Ground-state phase diagram of the 4-state Potts model on the centred rectangular lattice

The infinite centred rectangular lattice consists of the integer points (x, y) with x + y even, with metric R² = x² + 2y². Each site has one of 4 colours s, and H = Σ J δ(sᵢ, sⱼ), counting each pair once, with couplings labelled by symmetry class.

class | R² | example | pairs per site
1 | 3 | (0,0) to (1,1) | 2
3 | 8 | (0,0) to (0,2) | 1
4 | 11 | (0,0) to (3,1) | 2

Bound the ground-state energy per site, E₀, for all real J₁, J₃ and J₄.

With spatial averages P = ⟨δ(sᵢ, sⱼ)⟩, the energy per site is E = 2J₁P₁ + J₃P₃ + 2J₄P₄. An inequality that holds in every state of a small cluster can be averaged over all the cluster's symmetry images. That makes it a linear constraint on these moments in any configuration, periodic or not. Below, a, b, c, … are the values on a cluster's sites, in order, and brackets give the classes of their pairs.

On the triangle a (0,0), b (1,1), c (0,2) [ab, bc in class 1; ac in 3], weights 1, −1, 1 give ⟨Σ N²⟩ = 3 − 4P₁ + 2P₃ ≥ 1, or L₁ = 1 − 2P₁ + P₃ ≥ 0. Here N is the total weight of the sites of one colour, and 4 integers with a given sum have the least Σ N² when as equal as possible.
On the triangle a (0,0), b (3,1), c (0,2) [ac in 3; ab, bc in 4], weights 1, −1, 1 give ⟨Σ N²⟩ = 3 + 2P₃ − 4P₄ ≥ 1, or L₂ = 1 + P₃ − 2P₄ ≥ 0.
On the parallelogram a (2,0), b (1,1), c (0,0), d (−1,1) [ab, bc, cd in 1; da in 4], one of a = b, b = c, c = d, d ≠ a must fail. Their failure rates obey 3(1 − P₁) + (P₄) ≥ 1, or L₃ = 2 − 3P₁ + P₄ ≥ 0.
On a (1,−1), b (−2,0), c (0,0), d (2,0), e (1,1), with [ab] for δ(a, b), add these lines, whose means follow the arrows:
  −([ad] + [de]) − 2([ac] + [ce]) → −6P₁
  [ae] → P₃
  2([ab] + [be]) → 4P₄
  2[cd] − 2[bc] → 0, in a further class 2, with R² = 4
Over 4⁵ states the least sum is −3, so L₄ = 3 − 6P₁ + P₃ + 4P₄ ≥ 0.

These, with the obvious P₁ ≥ 0, P₃ ≥ 0, 1 − P₃ ≥ 0 and P₄ ≥ 0, enclose a polytope with 9 vertices. As E is linear, its least value at a vertex bounds E₀ from below.

vertex | k with Lₖ = 0 | P₁ | P₃ | P₄ | E
I | 1, 2, 3 | 1 | 1 | 1 | 2J₁ + J₃ + 2J₄
II | 1, 2 | 1/2 | 0 | 1/2 | J₁ + J₄
III | – | 0 | 1 | 0 | J₃
IV | 1, 4 | 1/2 | 0 | 0 | J₁
V | 2 | 0 | 1 | 1 | J₃ + 2J₄
VI | – | 0 | 0 | 0 | 0
VII | 1, 3, 4 | 3/4 | 1/2 | 1/4 | (3J₁ + J₃ + J₄)/2
VIII | 2 | 0 | 0 | 1/2 | J₄
IX | 3, 4 | 2/3 | 1 | 0 | (4J₁ + 3J₃)/3

Periodic structures realize these:
I: colour 1 everywhere.
II: colour 1 where x − y ≡ 0 mod 4; otherwise colour 2 (2-site cell).
III: colour 1 where x ≡ 0 mod 2; otherwise colour 2 (2-site cell).
IV: colour 1 where x − y ≡ 0 mod 3; colour 2 for 1; otherwise colour 3 (3-site cell).
V: colour 1 where x ≡ 0 mod 3; colour 2 for 2; otherwise colour 3 (3-site cell).
VI: colour 1 where y ≡ 0 mod 3; colour 2 for 1; otherwise colour 3 (3-site cell).
VII: colour 1 where x − y ≡ 0, 2 mod 8; otherwise colour 2 (4-site cell).
VIII: colour 1 where 3x − y ≡ 0 mod 8; colour 2 for 6; colour 3 for 2; otherwise colour 4 (4-site cell).
IX: colour 1 where x ≡ 0, 1, 2 mod 6; otherwise colour 2 (6-site cell).

As all 9 are realized, the bound is always exact. A realized vertex is a ground state wherever no adjacent vertex (in brackets) is lower, for example:
III: J₄ ≥ 0 (V), J₃ ≤ 0 (VI), J₁ ≥ 0 (IX).
IV: J₄ ≥ 0 (II), J₁ ≤ 0 (VI), J₁ + J₃ + J₄ ≥ 0 (VII), J₁ + 3J₃ ≥ 0 (IX).
V: J₁ ≥ 0 (I), J₄ ≤ 0 (III), J₃ + J₄ ≤ 0 (VIII).
VI: J₃ ≥ 0 (III), J₁ ≥ 0 (IV), J₄ ≥ 0 (VIII).
VII: J₁ + J₃ + 3J₄ ≥ 0 (I), J₁ + J₃ + J₄ ≤ 0 (IV), 3J₃ ≥ J₁ + 3J₄ (IX).
VIII: J₁ ≥ 0 (II), J₃ + J₄ ≥ 0 (V), J₄ ≤ 0 (VI).
IX: J₁ + 3J₄ ≥ 0 (I), J₁ ≤ 0 (III), J₁ + 3J₃ ≤ 0 (IV), J₁ + 3J₄ ≥ 3J₃ (VII).

The last table starts from the box in which each moment has its own range, and admits the Lₖ by cluster size. It counts the region's vertices and those that a structure realizes. The searches whose results were kept took 0.04 s, with candidate clusters and inequalities already listed.

inequalities | vertices | realized | relative volume
none | 8 | 4 | 1.85
up to 3 sites | 8 | 7 | 1.08
up to 4 sites | 9 | 8 | 1.01
up to 5 sites | 9 | 9 | 1.00